Ising network of six spins with a staggered mode

With Pauli matrices X, Y, Z, and no cut-off on the quanta, whose energy is the unit,
H = h + a†a + gV(a + a†), g = 0.3,
h = 0.25(X₁ + X₂ + X₃ + X₄ + X₅ + X₆) − 0.25(Z₁Z₂ + Z₁Z₅ + Z₂Z₃ + Z₂Z₄ + Z₂Z₅ + Z₂Z₆ + Z₃Z₄ + Z₃Z₅ + Z₄Z₅ + Z₅Z₆),
V = X₁ − X₂ + X₃ + X₄ − X₅ + X₆.
Enclose the lowest energy E.

Bounds are rounded outwards (lower ones down, upper ones up). Gaps come from the printed numbers.

h has the lowest level −2.758. With |A|² = A†A, dropping |a + gV|² leaves h − 0.09V² ≥ −4.114, where
V² = 6 − 2(X₁X₂ − X₁X₃ − X₁X₄ + X₁X₅ − X₁X₆ + X₂X₃ + X₂X₄ − X₂X₅ + X₂X₆ − X₃X₄ + X₃X₅ − X₃X₆ + X₄X₅ − X₄X₆ + X₅X₆).
The bound ignores the commutators
C = [h, V] = −0.5i(Y₁Z₂ − Z₁Y₂ + Y₁Z₅ − Z₁Y₅ − Y₂Z₃ + Z₂Y₃ − Y₂Z₄ + Z₂Y₄ − Y₂Z₅ − Z₂Y₅ − Y₂Z₆ + Z₂Y₆ + Y₃Z₄ + Z₃Y₄ + Y₃Z₅ − Z₃Y₅ + Y₄Z₅ − Z₄Y₅ − Y₅Z₆ + Z₅Y₆),
D = [V, C] = 2(Y₁Y₂ + Z₁Z₂ + Y₁Y₅ + Z₁Z₅ + Y₂Y₃ + Z₂Z₃ + Y₂Y₄ + Z₂Z₄ − Y₂Y₅ + Z₂Z₅ + Y₂Y₆ + Z₂Z₆ − Y₃Y₄ + Z₃Z₄ + Y₃Y₅ + Z₃Z₅ + Y₄Y₅ + Z₄Z₅ + Y₅Y₆ + Z₅Z₆),
C†C = 5 − 0.5(X₁X₂ + Y₁Y₂ − Z₁Z₂ + X₁X₅ + Y₁Y₅ − Z₁Z₅ + X₂X₃ + X₂X₄ − X₂X₅ + X₂X₆ + Y₂Y₆ − Z₂Z₆ − X₃X₄ + X₃X₅ + X₄X₅ + X₅X₆ + Y₅Y₆ − Z₅Z₆) + Y₁Y₃ + Z₁Z₃ + Y₁Y₄ + Z₁Z₄ + Y₁Y₆ + Z₁Z₆ − Y₂Y₃ + Z₂Z₃ − Y₂Y₄ + Z₂Z₄ + Y₃Y₄ + Z₃Z₄ − Y₃Y₅ + Z₃Z₅ + Y₃Y₆ + Z₃Z₆ − Y₄Y₅ + Z₄Z₅ + Y₄Y₆ + Z₄Z₆ + 2(Y₂Y₅ + Z₂Z₅) + 0.5(Y₁Z₂Y₃Z₄ + Y₁Z₂Z₃Y₄ − Z₁Y₂Y₃Z₄ − Z₁Y₂Z₃Y₄ − Y₁Y₂Z₃Z₅ − Y₁Z₂Z₃Y₅ − Z₁Y₂Y₃Z₅ − Z₁Z₂Y₃Y₅ − Y₁Y₂Z₄Z₅ − Y₁Z₂Z₄Y₅ − Z₁Y₂Y₄Z₅ − Z₁Z₂Y₄Y₅ − Y₁Y₂Z₅Z₆ − Y₁Z₂Y₅Z₆ − Z₁Y₂Z₅Y₆ − Z₁Z₂Y₅Y₆ + Y₁Y₃Z₄Z₅ + Y₁Z₃Y₄Z₅ − Z₁Y₃Z₄Y₅ − Z₁Z₃Y₄Y₅ − Y₂Y₃Z₄Z₆ − Y₂Z₃Y₄Z₆ + Z₂Y₃Z₄Y₆ + Z₂Z₃Y₄Y₆ − Y₂Y₃Z₅Z₆ − Y₂Z₃Z₅Y₆ − Z₂Y₃Y₅Z₆ − Z₂Z₃Y₅Y₆ − Y₂Y₄Z₅Z₆ − Y₂Z₄Z₅Y₆ − Z₂Y₄Y₅Z₆ − Z₂Z₄Y₅Y₆ − Y₃Z₄Y₅Z₆ + Y₃Z₄Z₅Y₆ − Z₃Y₄Y₅Z₆ + Z₃Y₄Z₅Y₆) + Y₁Z₂Y₃Z₅ + Z₁Y₂Z₃Y₅ + Y₁Z₂Y₄Z₅ + Z₁Y₂Z₄Y₅ + Y₁Z₂Z₅Y₆ + Z₁Y₂Y₅Z₆ − Y₂Y₃Z₄Z₅ − Y₂Z₃Y₄Z₅ + Y₂Z₃Z₄Y₅ + Z₂Y₃Y₄Z₅ − Z₂Y₃Z₄Y₅ − Z₂Z₃Y₄Y₅ + Y₂Z₃Y₅Z₆ + Z₂Y₃Z₅Y₆ + Y₂Z₄Y₅Z₆ + Z₂Y₄Z₅Y₆.

Eigenstates have ⟨[H, Va]⟩ = ⟨(C − V)a − gV²⟩ = 0. Adding cg times this and its adjoint turns the square into |a + g(1 − c)V − gcC|², and leaves h − g²[(1 + c²)V² − c(1 − c)D + c²C†C]. Its lowest level, a lower bound on E for any c, is at least −4.087 at c = 0.03, −4.075 at 0.05, −4.061 at 0.1, −4.074 at 0.15 and −4.113 at 0.2 (near the best of eleven values tried, 30 ms in all). For c = 0.1 the operator is
h − 0.0909V² + 0.0081D − 0.0009C†C.

The adiabatic bound works with the coordinate q = (a + a†)/2 instead. The zero-point energy of an oscillator of frequency κ gives a†a ≥ (1 − κ²)q² − (1 − κ)/2, and what is left can be minimized at each q. The lowest level of h + 0.6qV is concave in q, so it lies above its chords, and its slope is at most 3.6 in size. At q = −2.4, −2, …, 2.4 it is at least −8.272, −6.866, −5.485, −4.172, −3.126, −2.688, −2.758, −3.202, −4.002, −5.16, −6.484, −7.867, −9.272. With κ = 0.1 the worst piece is −0.952 − 3.4575q + 0.99q² − 0.45, at q ≈ 1.746, so E ≥ −4.421. A finer and wider grid gives −4.417 at κ = 0.1, and a coherent state at q = 1.7 gives E ≤ −3.936.

Ritz gives −3.061 with 1 quantum, −3.301 with 2, −3.702 with 4, −3.956 with 8 and −3.9702630 with 16. From below, E ≥ x if every 64×64 pivot Fₙ = h + n − x − (n + 1)g²VFₙ₊₁⁻¹V is positive, where a completed square shows Fₙ ≥ n/2 for large n. With that and Ritz at 26 quanta, E is in [−3.9702634, −3.9702633] (0.2 s). Relative to the shift from h's level (≈ 1.21) the gaps are 12% (square), 7.5% (commutator) and 37% (adiabatic).

uncertified means | h | V² | D | C†C
lowest level at c = 0 | −1.50 | 29.00 | 11.52 | 9.25
at c = 0.1 | −1.35 | 30.61 | 10.05 | 9.39
Ritz state, with ⟨a†a⟩ ≈ 2.8 | −1.10 | 32.61 | 7.32 | 10.36

As g varies, with the lower bounds on the left:
g | square | commutator (c) | adiabatic (κ) | E | coherent state
0.075 | −2.795 | −2.784 (0.2) | −2.866 (0.88) | [−2.777, −2.776] | −2.765
0.15 | −2.919 | −2.876 (0.2) | −3.029 (0.7) | [−2.844, −2.843] | −2.799
0.225 | −3.229 | −3.141 (0.2) | −3.322 (0.3) | [−3.046, −3.045] | −2.920
0.3 | −4.114 | −4.061 (0.1) | −4.417 (0.1) | [−3.971, −3.970] | −3.936
0.45 | −7.906 | −7.894 (0.03) | −8.355 (0.05) | [−7.865, −7.864] | −7.861
0.6 | −13.520 | −13.514 (0.02) | −13.999 (0) | [−13.500, −13.499] | −13.489